Is MgI₂ linear or bent?

Let ρ be the departure of the I–Mg–I angle of MgI₂ from 180°, in radians, and model the bend as motion in a whole plane with radius ρ. In cm⁻¹,

H = −0.444∇² + V, V = 3397ρ² + 265ρ⁴.

V was fitted to MP2/def2-TZVPP energies along a relaxed scan to ρ = 0.8 (rms error under 0.5 cm⁻¹), and K = 0.444 comes from the mass-weighted length of that path's inner part; the rounded numbers define H. Its levels E(n, ℓ) have n radial nodes and angular momentum ℓ. Bound γ = 1 − 4[E(0,1) − E(0,0)]/[E(1,0) − E(0,0)], which is −1 for a harmonic linear molecule and +1 for a rigidly bent one. All claims are about this model, not about experiment.

Bounds, including derived ones, are rounded outwards (lower ones down, upper ones up). Slacks come from the printed numbers.

V is lowest at 180°, with harmonic quantum 2√(0.444·3397) = 77.67. Put t = ρ². The uncertainty relation in sector ℓ is ⟨−∇²⟩⟨t⟩ ≥ (ℓ + 1)², so a line under V(t) gives a bound. V exceeds its tangent at t = b by 265(t − b)². For ℓ = 0, b = 0.01 gives −0.0265 + 2√(0.444·3402.3), so E(0,0) ≥ 77.706. For ℓ = 1, b = 0.02 gives −0.1060 + 4√(0.444·3407.6), so E(0,1) ≥ 155.481. For ℓ = 2, b = 0.03 gives −0.239 + 6√(0.444·3412.9), so E(0,2) ≥ 233.32.

From above, the radial function ρ^p exp(−kt) has ⟨tʲ⟩ = (p + 1)…(p + j)/(2k)ʲ and kinetic energy 2Kk(1 + ℓ²/p), or 2Kk at ℓ = 0. For ℓ = 0, p = 0 and k = 43.8 give kinetic energy 38.89440 and ⟨V⟩ = 38.77854 + 0.06907, so E(0,0) ≤ 77.7421. For ℓ = 1, p = 1 and k = 43.9 give kinetic energy 77.96640 and ⟨V⟩ = 77.38041 + 0.20626, so E(0,1) ≤ 155.5531. For ℓ = 2, p = 2 and k = 43.9 give kinetic energy 116.94960 and ⟨V⟩ = 116.07062 + 0.41251, so E(0,2) ≤ 233.4328.

Barta's bound, the least local energy Hψ/ψ of a nodeless radial function, can follow the shape of V. The function exp(−44.81875t)(1 + 1.66t)^0.63 has local energy

(77.7408 + 258.323t + 194.692t² + 410.005t³ + 730.234t⁴)/(1 + 1.66t)²,

which dips to 77.74076 at t = 0 and 77.74077 at t = 0.022. The table gives its minimum, checked by Sturm's theorem, and each bound's slack, which is its distance to the opposite bound in the last row of the final table, relative to the zero-point energy 77.74.

ℓ | Barta's function | bound | slack | slack of the tangent | slack from above
0 | exp(−44.81875t)(1 + 1.66t)^0.63 | 77.7407 | 0.0017% | 0.046% | 0.00015%
1 | ρ exp(−45.5528t)(1 + 0.978t)^1.8 | 155.5505 | 0.0031% | 0.093% | 0.00023%
2 | ρ² exp(−45.6508t)(1 + 0.968t)^1.9 | 233.4278 | 0.0062% | 0.14% | 0.00022%

E(1,0) has a node, so Barta's bound does not reach it. Write V = −0.860985 + 3427.21ρ² + 265(ρ² − 0.057)², and replace the square of R = ρ² − 0.057 by RPR ≤ R², where P projects on N states of the oscillator in front, as Bazley and Fox do. That lowers every level and leaves a finite matrix. With Ritz values from above, in N + 1 states:

N | E(0,0) | E(0,1) | E(0,2) | E(1,0) | γ | time
1 | [77.707, 77.743] | [155.484, 155.553] | [233.32, 233.44] | [233.22, 233.51] | [−1.0028, −0.9958] | 9 ms
2 | [77.741986, 77.741987] | [155.55292, 155.55293] | [233.43263, 233.43264] | [233.36, 233.51] | [−1.0001, −0.9981] | 10 ms
3 | [77.741986, 77.741987] | [155.55292, 155.55293] | [233.43263, 233.43264] | [233.50149, 233.50150] | [−0.998233, −0.998232] | 10 ms

So in this model MgI₂ is close to the linear limit. E(1,0) − E(0,2), which is zero for an oscillator, lies in [0.068850, 0.068870]; first order in 265ρ⁴ gives 2·265·0.444/3397 = 0.0693.

Gaps and ratios use the printed bounds unless stated. Intermediate decimals and uncertified values are each rounded from full precision. The verdict uses the row N = 3.